A polyomino of 13 squares in the magnetic field B = 1.5

· ■ ■ ■ · ·
■ ■ ■ ■ ■ ■
· ■ ■ ■ ■ ·

These unit squares have the origin at the picture's lower left corner. Bound the lowest eigenvalue λ₁ of the continuum (−i∇ − A)², with curl A = B and hard walls.

Bounds, including that on |A|, are rounded outwards (lower ones down, upper ones up). Percentages come from the printed bounds.

The flux is 1.5×13/2π = 3.10 quanta. Take A = B(−0.7y + 1, 0.3x − 0.8).

hull corner | A/B | squared
(4, 3) | (−1.1, 0.4) | 1.37
(1, 3) | (−1.1, −0.5) | 1.46
(0, 2) | (−0.4, −0.8) | 0.8
(0, 1) | (0.3, −0.8) | 0.73
(1, 0) | (1, −0.5) | 1.25
(5, 0) | (1, 0.7) | 1.49
(6, 1) | (0.3, 1) | 1.09
(6, 2) | (−0.4, 1) | 1.16

So |A| ≤ 1.23B, and by the triangle inequality no √λₙ moves faster than 1.23 per unit of B. If the bound so carried for level n exceeds Ritz value n − 1, Lehmann–Goerisch restores tight lower bounds below n. Each step thus spends at least one level. At B = 0, where Lehmann–Goerisch starts the chain from Liu's bound on a higher level, 1.8865 ≤ λ₁ ≤ 1.8867. Each row carries one bound to the next field, checks it against the Ritz value below it, and encloses λ₁ there.

at the old B | new B | carried bound | Ritz | λ₁
λ₁₉ ≥ 24.33 | 0.08 | (√24.33 − 0.0984)² ≥ 23.36 | λ₁₈ ≤ 23.09 | 1.887 to 1.888
λ₁₈ ≥ 22.93 | 0.2 | (√22.93 − 0.1476)² ≥ 21.53 | λ₁₇ ≤ 21.41 | 1.893 to 1.894
λ₁₇ ≥ 21.29 | 0.24 | (√21.29 − 0.0492)² ≥ 20.83 | λ₁₆ ≤ 20.68 | 1.896 to 1.897
λ₁₆ ≥ 20.53 | 0.34 | (√20.53 − 0.123)² ≥ 19.43 | λ₁₅ ≤ 19.32 | 1.905 to 1.906
λ₁₅ ≥ 19.25 | 0.39 | (√19.25 − 0.0615)² ≥ 18.71 | λ₁₄ ≤ 18.63 | 1.911 to 1.912
λ₁₄ ≥ 18.50 | 0.42 | (√18.50 − 0.0369)² ≥ 18.18 | λ₁₃ ≤ 18.05 | 1.915 to 1.916
λ₁₃ ≥ 17.99 | 0.65 | (√17.99 − 0.2829)² ≥ 15.67 | λ₁₂ ≤ 15.53 | 1.956 to 1.957
λ₁₂ ≥ 15.48 | 0.7 | (√15.48 − 0.0615)² ≥ 14.99 | λ₁₁ ≤ 14.90 | 1.967 to 1.968
λ₁₁ ≥ 14.82 | 0.72 | (√14.82 − 0.0246)² ≥ 14.63 | λ₁₀ ≤ 14.55 | 1.972 to 1.973
λ₁₀ ≥ 14.45 | 0.96 | (√14.45 − 0.2952)² ≥ 12.29 | λ₉ ≤ 12.24 | 2.038 to 2.039
λ₉ ≥ 12.11 | 1.02 | (√12.11 − 0.0738)² ≥ 11.60 | λ₈ ≤ 11.53 | 2.057 to 2.058
λ₈ ≥ 11.46 | 1.05 | (√11.46 − 0.0369)² ≥ 11.21 | λ₇ ≤ 11.11 | 2.067 to 2.068
λ₇ ≥ 11.02 | 1.19 | (√11.02 − 0.1722)² ≥ 9.906 | λ₆ ≤ 9.800 | 2.118 to 2.119
λ₆ ≥ 9.716 | 1.46 | (√9.716 − 0.3321)² ≥ 7.755 | λ₅ ≤ 7.650 | 2.232 to 2.233
λ₅ ≥ 7.608 | 1.5 | (√7.608 − 0.0492)² ≥ 7.339 | λ₄ ≤ 7.017 | 2.25098 to 2.25114

After 15 steps with 1766 quintic functions (5.6 s), 2.25098 ≤ λ₁ ≤ 2.25114, a width of 0.044% of the magnetic shift, which is about 2.25114 − 1.8865 = 0.36464. Also 3.608 ≤ λ₂ ≤ 3.609 and 5.335 ≤ λ₃ ≤ 5.337. The Landau bound λ₁ ≥ B reaches 67% of λ₁, and the diamagnetic bound, which is the field-free 1.8865, reaches 84%. Uncertified, the field-free state has the position covariance C ≈ [0.474, −0.050; −0.050, 0.284], so its shift B² det C/tr C ≈ 0.392 in the best linear gauge is 1.08 times the true one.